Four particles of charge −1 and four of charge 1 in a parabolic dot, at coupling 0.03

In the 3D continuum and in oscillator units, H = Σ (pᵢ² + rᵢ²)/2 + 0.03Σ qᵢqⱼ/rᵢⱼ, with each pair counted once, q = −1 for four particles and q = 1 for four, and no exchange symmetry imposed. Bound the lowest energy E.

Final and intermediate bounds are rounded outwards (lower ones down, upper ones up). Gaps come from the printed numbers.

1. Hall and Post's identity. Σ pᵢ² = ((Σ pᵢ)² + Σ (pᵢ − pⱼ)²)/8, and the same holds for positions. A pair has r = rᵢⱼ, −i∇ = (pᵢ − pⱼ)/2 and g = 4qᵢqⱼ times the coupling. H is the centre of mass, at 3/2, plus 1/4 of a sum over pairs of h = −∇² + r²/4 + g/r, with g = 0.12 for six −− pairs, 0.12 for six ++ pairs and −0.12 for 16 +− pairs. Replacing each h by its lowest level bounds E from below. That is an s level, so only s levels count here. At g = 0 the first two are 3/2 and 7/2. In the first, ⟨1/r⟩ = √(2/π), which is between 0.79788 and 0.79789, ⟨r⟩ is twice that, and 1/r has the variance 1 − 2/π < 0.3634.

2. Shared kinetic energy and Bazley. An attraction can take a share t of the kinetic energy, which makes a hydrogen atom at −g²/(4t) and leaves an oscillator scaled by √(1 − t). By Cauchy–Schwarz, a repulsion lifts the lowest level by at least g/⟨r⟩, up to the next s level (Bazley).
g = 0.12: h ≥ 1.5 + min(0.12/(2·0.79789), 2) ≥ 1.575198
g = −0.12: h ≥ 1.5·√0.93 − 0.12²/(4·0.07) ≥ 1.395119
So E ≥ 3/2 + 3·1.575198 + 4·1.395119 = 11.80607.

3. Temple's inequality. In the ground state at g = 0, h has the mean 3/2 + g√(2/π) and the variance g²(1 − 2/π). If the mean is below the second s level, the lowest is at least mean − variance/(second − mean). A repulsion only raises levels, and for an attraction, Weyl's inequality bounds the second s level by the oscillator's second plus the atom's first.
g = 0.12: the second s level is at least 3.5, and the mean is between 1.595746 and 1.595747, so h ≥ 1.595746 − 0.3634·0.12²/(3.5 − 1.595747) ≥ 1.592997.
g = −0.12: the second s level is at least 3.5·√0.955 − 0.12²/(4·0.045) ≥ 3.340, and the mean is between 1.404253 and 1.404254, so h ≥ 1.404253 − 0.3634·0.12²/(3.340 − 1.404254) ≥ 1.401549.
So E ≥ 3/2 + 3·1.592997 + 4·1.401549 ≥ 11.88518.

4. A squeezed Gaussian. Any state's mean energy bounds E from above. Take the ground state without charges, and multiply the variance of each relative (Jacobi) mode by some u, which makes its energy 0.75(u + 1/u). A pair whose variance is multiplied by s has ⟨1/r⟩ = √(2/π)/√s. A like pair has its group's factor. The variance of a +− pair comes from each particle's offset from its group's centre, with the share (n − 1)/(2n) for a group of n, and the rest from the centres' separation. Take u = 1 for the three modes within the negative charges, 1 for the three modes within the positive charges and 0.97 for the motion of one sign against the other. A +− pair's variance is then multiplied by 3/8 + 3/8 + (1/4)·0.97 = 0.9925.
The relative oscillators give 0.75·(3·(1 + 1) + 3·(1 + 1) + 0.97 + 1/0.97) ≤ 10.500696, and the charges 0.03·√(2/π)·(6 + 6 − 16/√0.9925) ≤ −0.097190. So E ≤ 3/2 + 10.500696 − 0.097190 ≤ 11.90351.

Result: 11.88518 ≤ E ≤ 11.90351. Relative to the attraction in the free ground state, 16·0.03·√(2/π) ≈ 0.383, the gaps are 25.4% (shared kinetic energy and Bazley) and 4.8% (Temple). So the charges lower the energy from 12.

Second case. H = Σ (pᵢ² + rᵢ²)/2 + 0.06Σ qᵢqⱼ/rᵢⱼ, with each pair counted once, q = −1 for four particles and q = 1 for four, and no exchange symmetry imposed.

1. Hall and Post's identity. H is the centre of mass, at 3/2, plus 1/4 of a sum over pairs of h = −∇² + r²/4 + g/r, with g = 0.24 for six −− pairs, 0.24 for six ++ pairs and −0.24 for 16 +− pairs.

2. Shared kinetic energy and Bazley.
g = 0.24: h ≥ 1.5 + min(0.24/(2·0.79789), 2) ≥ 1.65039
g = −0.24: h ≥ 1.5·√0.87 − 0.24²/(4·0.13) ≥ 1.28833
So E ≥ 3/2 + 3·1.65039 + 4·1.28833 ≥ 11.6044.

3. Temple's inequality.
g = 0.24: the second s level is at least 3.5, and the mean is between 1.69149 and 1.69150, so h ≥ 1.69149 − 0.3634·0.24²/(3.5 − 1.69150) ≥ 1.67991.
g = −0.24: the second s level is at least 3.5·√0.91 − 0.24²/(4·0.09) ≥ 3.178, and the mean is between 1.30850 and 1.30851, so h ≥ 1.30850 − 0.3634·0.24²/(3.178 − 1.30851) ≥ 1.29730.
So E ≥ 3/2 + 3·1.67991 + 4·1.29730 ≥ 11.7289.

4. A squeezed Gaussian. Take u = 1 for the three modes within the negative charges, 1 for the three modes within the positive charges and 0.94 for the motion of one sign against the other. A +− pair's variance is then multiplied by 3/8 + 3/8 + (1/4)·0.94 = 0.985.
The relative oscillators give 0.75·(3·(1 + 1) + 3·(1 + 1) + 0.94 + 1/0.94) ≤ 10.50288, and the charges 0.06·√(2/π)·(6 + 6 − 16/√0.985) ≤ −0.19730. So E ≤ 3/2 + 10.50288 − 0.19730 ≤ 11.8056.

Result: 11.7289 ≤ E ≤ 11.8056. Relative to the attraction in the free ground state, 16·0.06·√(2/π) ≈ 0.766, the gaps are 26.3% (shared kinetic energy and Bazley) and 10.0% (Temple). So the charges lower the energy from 12.

Third case. H = Σ (pᵢ² + rᵢ²)/2 + 0.1Σ qᵢqⱼ/rᵢⱼ, with each pair counted once, q = −1 for four particles and q = 1 for four, and no exchange symmetry imposed.

1. Hall and Post's identity. H is the centre of mass, at 3/2, plus 1/4 of a sum over pairs of h = −∇² + r²/4 + g/r, with g = 0.4 for six −− pairs, 0.4 for six ++ pairs and −0.4 for 16 +− pairs.

2. Shared kinetic energy and Bazley.
g = 0.4: h ≥ 1.5 + min(0.4/(2·0.79789), 2) ≥ 1.75066
g = −0.4: h ≥ 1.5·√0.78 − 0.4²/(4·0.22) ≥ 1.14294
So E ≥ 3/2 + 3·1.75066 + 4·1.14294 ≥ 11.3237.

3. Temple's inequality.
g = 0.4: the second s level is at least 3.5, and the mean is between 1.81915 and 1.81916, so h ≥ 1.81915 − 0.3634·0.4²/(3.5 − 1.81916) ≥ 1.78455.
g = −0.4: the second s level is at least 3.5·√0.85 − 0.4²/(4·0.15) ≥ 2.960, and the mean is between 1.18084 and 1.18085, so h ≥ 1.18084 − 0.3634·0.4²/(2.960 − 1.18085) ≥ 1.14815.
So E ≥ 3/2 + 3·1.78455 + 4·1.14815 ≥ 11.4462.

4. A squeezed Gaussian. Take u = 1 for the three modes within the negative charges, 1 for the three modes within the positive charges and 0.9 for the motion of one sign against the other. A +− pair's variance is then multiplied by 3/8 + 3/8 + (1/4)·0.9 = 0.975.
The relative oscillators give 0.75·(3·(1 + 1) + 3·(1 + 1) + 0.9 + 1/0.9) ≤ 10.50834, and the charges 0.1·√(2/π)·(6 + 6 − 16/√0.975) ≤ −0.33541. So E ≤ 3/2 + 10.50834 − 0.33541 ≤ 11.6730.

Result: 11.4462 ≤ E ≤ 11.6730. Relative to the attraction in the free ground state, 16·0.1·√(2/π) ≈ 1.28, the gaps are 27.3% (shared kinetic energy and Bazley) and 17.7% (Temple). So the charges lower the energy from 12.